Temple and Lehmann bounds for a sum of inverse powers in the p wave

In the continuum in three dimensions, H = −∇² + V(r) (ħ = 1, mass ½), with V(r) = −4/r + 0.5/r^(3/2). Bound the lowest level E with ℓ = 1, using N-term polynomials in r times r² e^(−0.9r) or in r² times r² e^(−0.15r²) as reduced radial functions. Errors are relative to the binding energy.

Bounds are rounded outwards (lower ones down, upper ones up), and Temple's parameter ρ is rounded down. Errors and the gap come from the printed numbers.

Temple's bound, E ≥ ⟨H⟩ − σ²/(ρ − ⟨H⟩) with σ² = ⟨H²⟩ − ⟨H⟩², follows from (H − E)(H − ρ) ≥ 0. It needs a ρ above ⟨H⟩ and no higher than the rest of this sector's spectrum. Interval arithmetic shows V ≥ −0.0233 − 3.66/r. That Coulomb potential, a constant plus −b/r with b = 3.66, adds −b²/(2n + 4)² to that constant for n nodes. It therefore has its second level at −0.0233 − (3.66/6)² ≈ −0.3954, so take ρ = −0.3954. For reference, node counting gives −0.82454044 < E < −0.82454043. The tables give the N-term Ritz upper bound, that state's variance and Temple bound, and Lehmann's lower bound. Brackets give errors from the middle of the node count's interval.

For u = r² e^(−0.9r), Hu/u = 0.5/r^(3/2) − 0.4/r − 0.81. ⟨1/r^(3/2)⟩ = 27√5 √π/320 ≈ 0.33440574 and ⟨1/r⟩ = 9/20 = 0.45, so ⟨H⟩ ≈ −0.8227971. The square is 0.25/r³ − 0.4/r^(5/2) + 0.16/r² − 0.81/r^(3/2) + 0.648/r + 0.6561, so ⟨H²⟩ ≈ 0.0607500 − 0.0963089 + 0.0432000 − 0.2708686 + 0.2916000 + 0.6561000 ≈ 0.6844725 and σ² ≈ 0.0074774. Temple subtracts 0.0074774/0.42740 ≈ 0.01750.
With u normalized and ru added, the matrices of 1, H and H² are S ≈ [[1, 2.77778], [2.77778, 9.25926]], H ≈ [[−0.822797, −2.32488], [−2.32488, −6.79832]] and G ≈ [[0.684472, 1.87697], [1.87697, 5.86348]]. From the unrounded entries, Ritz's equation is λ² + 0.9725138λ + 0.1221838 ≈ 0. Lehmann's bound, the best Temple bound in the span, is the root below ρ of det(G − ρH − λ(H − ρS)), here λ² − 0.8221726λ − 1.364426 ≈ 0.
N | Ritz | its σ² | its Temple bound | Lehmann
1 | −0.8227 (0.22%) | 0.00748 | −0.841 (2.0%) | −0.841 (2.0%)
2 | −0.82428 (0.032%) | 0.002711 | −0.8307 (0.75%) | −0.8273 (0.33%)
3 | −0.824478 (0.0076%) | 0.00134 | −0.8277 (0.38%) | −0.8262 (0.20%)
4 | −0.824518 (0.0027%) | 0.000806 | −0.8264 (0.23%) | −0.82548 (0.11%)
6 | −0.8245353 (0.00062%) | 0.000387 | −0.82544 (0.11%) | −0.82507 (0.064%)
8 | −0.8245386 (0.00022%) | 0.000227 | −0.82507 (0.064%) | −0.82486 (0.039%)
At N = 8 (70 ms), the Ritz state's innermost 1% of probability carries 98% of σ², and its outermost 1% carries under 1%. The node count's ρ = −0.384 would take Lehmann's bound to −0.82480 (0.031%).

For u = r² e^(−0.15r²), Hu/u = 0.5/r^(3/2) − 4/r + 1.5 − 0.09r². ⟨1/r^(3/2)⟩ ≈ 0.280253, ⟨1/r⟩ = 2√30/(15√π) ≈ 0.412026 and ⟨r²⟩ = 25/3 ≈ 8.33333, so ⟨H⟩ ≈ −0.757977. The square is 0.25/r³ − 4/r^(5/2) + 16/r² + 1.5/r^(3/2) − 12/r + 2.25 − 0.09√r + 0.72r − 0.27r² + 0.0081r⁴, so ⟨H²⟩ ≈ 0.03090 − 0.60555 + 3.20000 + 0.42038 − 4.94431 + 2.25000 − 0.14713 + 1.97772 − 2.25000 + 0.78750 ≈ 0.7195 and σ² ≈ 0.1450. Temple subtracts 0.1450/0.3626 ≈ 0.3999.
Adding r²u gives S ≈ [[1, 8.33333], [8.33333, 97.2222]], H ≈ [[−0.757977, −6.41995], [−6.41995, −54.464]] and G ≈ [[0.719517, 5.6869], [5.6869, 54.0402]]. From the unrounded entries, Ritz's equation is λ² + 0.761653λ + 0.00240090 ≈ 0. Lehmann's is λ² + 0.294620λ − 0.943718 ≈ 0.
N | Ritz | its σ² | its Temple bound | Lehmann
1 | −0.757 (8.2%) | 0.145 | −1.158 (40%) | −1.158 (40%)
2 | −0.758 (8.1%) | 0.141 | −1.147 (39%) | −1.130 (37%)
3 | −0.805 (2.4%) | 0.0886 | −1.022 (24%) | −0.960 (16%)
4 | −0.806 (2.2%) | 0.0881 | −1.021 (24%) | −0.958 (16%)
6 | −0.8167 (0.95%) | 0.0644 | −0.970 (18%) | −0.908 (10%)
8 | −0.8202 (0.53%) | 0.0498 | −0.938 (14%) | −0.882 (7.0%)
At N = 8 (0.1 s), the Ritz state's innermost 1% of probability carries 70% of σ², and its outermost 1% carries 2%.

With ρ = −0.3954, the tables give at best −0.82486 ≤ E ≤ −0.8245386, a gap of 0.039%.